Lehmann's bounds on two ¹A₁ levels of two electrons on three charges 3/4 (isosceles triangle with apex angle 90°, R = 4 bohr)

Two electrons move in the continuum around fixed point charges: X(1) and X(3) are each a distance R from X(2), at an angle of 90°, where R = 4. In atomic units Ĥ = h₁ + h₂ + 1/r₁₂, with h = −∇²/2 − (3/4)/r_X(1) − (3/4)/r_X(2) − (3/4)/r_X(3). Energies omit the Coulomb energy among the centres, 2·(9/16)/4 + (9/16)/5.657 ≈ 0.381. The point group is C2v, with X(1) at (0, 2.83, −0.94), X(2) at (0, 0, 1.89) and X(3) at (0, −2.83, −0.94). In the sector ¹A₁ (totally symmetric), the levels are E₀ ≤ E₁ ≤ …, with each multiplet counted once. Enclose the lowest few together.

Energy bounds are rounded outwards (lower ones and ρ down, upper ones up), and certified gaps are rounded up. The height above E₀ and its percentage come from the printed bounds.

The states of h below −0.129 are counted by the eigenvalues above 1 of its Birman–Schwinger kernel. Expanding that in 1518 Sturmians, with a bound on the rest, shows that eigenvalue number 29 is at most 0.965, so there are only 28: 12×a₁ + 7×b₂ + 6×b₁ + 3×a₂. Gaussian orbitals |i⟩ approximate those, and 2×b₁ + 5×a₁ + 3×b₂ + a₂ more allow for correlation. Bounds on their residuals prove h ≥ Σ eᵢ|i⟩⟨i| − 0.129(1 − P), where P projects on all 39. These are the main ones used below, with their radius about the centre of charge, their mean inverse distance from each kind of centre (which shows where they sit) and their e:

orbital | √⟨r²⟩ | ⟨1/r_X(1)⟩ | ⟨1/r_X(2)⟩ | e
1a₁ | 2.70 | 0.35 | 0.58 | −0.7011
1b₂ | 3.51 | 0.50 | 0.26 | −0.5770
2a₁ | 3.39 | 0.38 | 0.52 | −0.5314
3a₁ | 4.7 | 0.27 | 0.25 | −0.3301
4a₁ | 5.9 | 0.21 | 0.20 | −0.2898
5a₁ | 5.8 | 0.20 | 0.25 | −0.2494

Without repulsion a configuration has its bare energy, the sum of its e. A state with an electron outside P is only known to lie above −0.7011 − 0.129 = −0.8301, a ceiling on every bound from these orbitals. Bazley's projection restores part of the repulsion: by Cauchy–Schwarz, 1/r₁₂ is at least the operator that is (Q r₁₂ Q)⁻¹ on a set Q of configurations and 0 elsewhere, so that replacement lowers every level.

Alone in Q, a configuration is lifted by 1/⟨r₁₂⟩, which is less than its true ⟨1/r₁₂⟩, while the others stay at their bare energies. The lowest few are:

sector | configuration | bare | ⟨r₁₂⟩ | bare + 1/⟨r₁₂⟩ | ⟨1/r₁₂⟩
¹A₁ | (1a₁)² | −0.7011 − 0.7011 = −1.4022 | 3.397 | −1.11 | 0.391
¹A₁ | 1a₁ 2a₁ | −0.7011 − 0.5314 = −1.2325 | 3.354 | −0.93 | 0.435
¹A₁ | (1b₂)² | −0.5770 − 0.5770 = −1.1540 | 4.321 | −0.92 | 0.353
¹A₁ | (2a₁)² | −0.5314 − 0.5314 = −1.0628 | 4.350 | −0.83 | 0.328
¹A₁ | 1a₁ 3a₁ | −0.7011 − 0.3301 = −1.0312 | 4.891 | −0.83 | 0.278
¹A₁ | 1a₁ 4a₁ | −0.7011 − 0.2898 = −0.9909 | 6.066 | −0.83 | 0.213
¹A₁ | 1a₁ 5a₁ | −0.7011 − 0.2494 = −0.9505 | 5.969 | −0.78 | 0.222

That projection supplies a ρ ≤ Eₙ. Take the lowest n Ritz functions ψ of K correlated Gaussians, with upper bounds λ and residuals r = (Ĥ − λ)ψ. If their matrix of (Ĥ − x)(Ĥ − ρ) has k negative eigenvalues, then at least k levels lie between x and ρ, so Eₙ₋ₖ > x. That is Lehmann's bound. Even with half its kinetic energy, h is certified to stay above −1.02. So with T the electrons' kinetic energy and any s > 0, Ĥ + c ≥ (T + s)/2 for c = 2.04 + s/2. Dividing the product by Ĥ + c gives a weighted bound, in which (ρ + c)μ takes the place of ‖r‖² when x is near λ, for a certified μ ≥ 2⟨r|(T + s)⁻¹|r⟩. For comparison, "one by one" estimates the gap from applying that to single functions from the top down, each taking as its ρ the better of the result for the level above and Bazley's bound on it.

¹A₁ has 17·18/2 (a₁⊗a₁) + 10·11/2 (b₂⊗b₂) + 8·9/2 (b₁⊗b₁) + 4·5/2 (a₂⊗a₂) = 254 configurations. With Q made from the lowest orbitals:

orbitals | size of Q | E₀ ≥ | E₁ ≥ | E₂ ≥
1 | 1 | −1.2325 | −1.1540 | −1.1078
2 | 2 | −1.2325 | −1.1103 | −1.0628
3 | 4 | −1.1159 | −1.0312 | −0.9909
4 | 5 | −1.1152 | −1.0312 | −0.9909
6 | 10 | −1.1131 | −0.9909 | −0.9586
9 | 20 | −1.1115 | −0.9586 | −0.9289
13 | 34 | −1.1111 | −0.9569 | −0.8844
28 | 133 | −1.1102 | −0.9557 | −0.8572
33 | 184 | −1.1083 | −0.9542 | −0.8565
39 | 254 | −1.1070 | −0.9516 | −0.8545

Take n = 2, ρ = −0.855, s = 0.5 and c = 2.29. In brackets is each Ritz value's gap to its weighted lower bound, with both rounded outwards:

K | λ₀ | λ₁ | seconds
8 | −1.094 (0.143) | −0.937 (0.213) | 0.2
16 | −1.1011 (0.0324) | −0.9449 (0.0799) | 0.4
32 | −1.1032 (0.0071) | −0.9471 (0.0210) | 0.8
64 | −1.1036 (0.0012) | −0.9476 (0.0034) | 2.6
128 | −1.10372 (0.00014) | −0.94774 (0.00048) | 8.9
256 | −1.103730 (0.000019) | −0.947760 (0.000062) | 37

At K = 256, the certified gaps compare with the estimates from the matrix's diagonal alone:

level | ‖r‖²/(ρ − λ) | unweighted gap | μ(ρ + c)/(ρ − λ) | weighted gap | one by one
E₀ | 0.00406/0.248730 ≈ 0.016 | 0.017 | 3.00×10⁻⁶·1.435/0.248730 ≈ 1.7×10⁻⁵ | 0.000019 | 2.6×10⁻⁵
E₁ | 0.00477/0.092760 ≈ 0.051 | 0.052 | 3.94×10⁻⁶·1.435/0.092760 ≈ 6.1×10⁻⁵ | 0.000062 | 6.1×10⁻⁵

level | leading configurations (uncertified) | best enclosure | height above E₀
E₀ | (1a₁)² 76%, 1a₁ 2a₁ 9% | [−1.103749, −1.103730] | —
E₁ | (1b₂)² 34%, 1a₁ 2a₁ 27% | [−0.947822, −0.947760] | [0.155908, 0.155989] (±0.026%)